Certifying the spin gap of a C₁₂H₁₀ hydrocarbon with two pentagons in the Hubbard model

The molecule is C₁₂H₁₀, with the SMILES C=C1C=C2C(=C)C(=C)C(=C)C2=C1. Its 12 carbons, numbered in that order, have one π orbital each, and the 13 bonds are 1–2–3–4–5–6, 7–8, 9–10, 11–12, 2–12, 4–11, 5–7, 7–9 and 9–11. The Hamiltonian is H = −t Σ hᵢⱼ + U Σ nᵢ↑nᵢ↓, where hᵢⱼ = Σσ (c†ᵢσ cⱼσ + h.c.) hops along a bond. Here t = 1 and U = 6, so energies are in units of t.

For 12 π electrons in this finite lattice model, E(S) is the lowest energy with total spin S. Which spin lies lowest, and by how much?

Bounds are rounded outwards (lower ones down, upper ones up). Gaps and ratios come from the rounded numbers.

The Hückel levels are −2.506, −1.819, −1.356, −1, −0.477, −0.433, 0.219, 0.602, 0.738, 1.796, 2.095 and 2.141, so 12 free electrons close a shell below a gap of 0.652. Atom by atom, the frontier orbitals are (0.27, 0.12, −0.11, −0.17, 0.20, 0.47, −0.22, −0.50, 0.20, 0.47, −0.17, −0.11) at −0.433 and (0.70, −0.15, −0.33, 0.23, 0.06, −0.27, 0.03, −0.12, 0.06, −0.27, 0.23, −0.33) at 0.219. The odd ring on atoms 2, 3, 4, 11 and 12 puts the graph outside Lieb's theorem. The table has the first four of the seven possible spins.

S | multiplets | free electrons | E(S) ≤ (Lanczos vector)
0 | 226,512 | −15.18 | −5.132
1 | 382,239 | −14.53 | −4.920
2 | 196,625 | −13.45 | −4.542
3 | 44,044 | −11.71 | −3.966

The trial states suggest Δ = E(1) − E(0) ≈ 0.212, but a positive lower bound on Δ needs a lower bound on E(1) above −5.132. We minimize ⟨H⟩ over moments for which ⟨A†B⟩ is a positive semidefinite matrix, and verify the dual solution in interval arithmetic. The sector enters as ⟨A†Z⟩ = 0 for Z = Σnᵢ − 12 and the total Sᶻ − S and S⁺, which annihilate a multiplet's top state. Moments are averaged over the symmetry (3↔12, 4↔11, 5↔9, 6↔10). Rung 0 draws A and B from 1, cᵢσ, nᵢ, nᵢ↑nᵢ↓, cᵢ↑cᵢ↓ and the spins Sᵢ, and each later rung adds a family, all together with adjoints, spin-rotated images and i ↔ j.

rung | added | moments | seconds | E(0) ≥ | E(1) ≥ | Δ ≥ | Δ ≤
0 | – | 278 and 506 | 0.5 | −15.074 | −14.463 | −9.331 | 10.154
1 | nᵢ↓cᵢ↑ on the 12 atoms | 388 and 726 | 0.8 | −6.573 | −6.303 | −1.171 | 1.653
2 | Sᶻᵢcⱼ↑ + S⁻ᵢcⱼ↓ on the 13 bonds | 810 and 1599 | 3.4 | −5.675 | −5.507 | −0.375 | 0.755
3 | c†ᵢσ cⱼσ′ and cᵢσ cⱼσ′ on the 13 bonds | 1274 and 2818 | 17 | −5.605 | −5.458 | −0.326 | 0.685
4 | S⁺ᵢcⱼ↓ on the 13 bonds | 1395 and 4312 | 50 | −5.568 | −5.408 | −0.276 | 0.648

No rung proves Δ > 0: the last leaves 0.488 between the bounds on E(1), which is 2.3 times the expected gap. The differences of each rung's two lower bounds, 0.270, 0.168, 0.147 and 0.160 from rung 1 on, are only estimates. At rung 2, a rotation-invariant mixture with only ⟨S²⟩ ≥ 2 has 810 moments and gives E(1) ≥ −5.731, a loss of 0.224. Keeping Sᶻ = 1 but dropping the condition on S⁺ gives −5.549, a loss of 0.042.

Some uncertified moments at rung 4, beside the symmetry-averaged trial states', are:

moment | S = 0, optimum | S = 0, trial | S = 1, optimum | S = 1, trial
⟨Sᶻ₁⟩ | 0.000 | 0.000 | 0.273 | 0.365
⟨Sᶻ₂⟩ | 0.000 | 0.000 | −0.058 | −0.194
⟨Sᶻ₃⟩ | 0.000 | 0.000 | 0.124 | 0.341
⟨Sᶻ₄⟩ | 0.000 | 0.000 | 0.026 | 0.010
⟨Sᶻ₅⟩ | 0.000 | 0.000 | 0.002 | −0.002
⟨Sᶻ₆⟩ | 0.000 | 0.000 | 0.165 | 0.065
⟨Sᶻ₇⟩ | 0.000 | 0.000 | 0.012 | 0.001
⟨Sᶻ₈⟩ | 0.000 | 0.000 | 0.139 | −0.001
⟨h₁₂⟩ | 0.842 | 1.001 | 0.746 | 0.787
⟨h₂₃⟩ | 0.697 | 0.490 | 0.730 | 0.672
⟨h₃₄⟩ | 0.868 | 0.970 | 0.777 | 0.505
⟨h₄₅⟩ | 0.661 | 0.545 | 0.697 | 0.582
⟨h₄,₁₁⟩ | 0.628 | 0.423 | 0.674 | 0.839
⟨h₅₆⟩ | 0.914 | 0.973 | 0.818 | 0.938
⟨h₅₇⟩ | 0.618 | 0.508 | 0.661 | 0.486
⟨h₇₈⟩ | 0.935 | 0.992 | 0.837 | 1.012
electrons per orbital at −0.477 | 1.334 | 1.410 | 1.239 | 1.106
electrons per orbital at −0.433 | 1.319 | 1.368 | 1.225 | 1.345
electrons per orbital at 0.219 | 0.777 | 0.696 | 0.887 | 0.948
electrons per orbital at 0.602 | 0.571 | 0.551 | 0.642 | 0.572

For other values of U the first rungs give these lower bounds on Δ.

U | E(0) ≤ | E(1) ≤ | difference | rung 1 | rung 2
1 | −12.410 | −11.874 | 0.536 | 0.196 | 0.351
2 | −10.149 | −9.728 | 0.421 | −0.316 | 0.056
4 | −6.990 | −6.702 | 0.288 | −0.974 | −0.287
8 | −4.001 | −3.835 | 0.166 | −1.152 | −0.359
16 | −2.082 | −1.996 | 0.086 | −0.803 | −0.215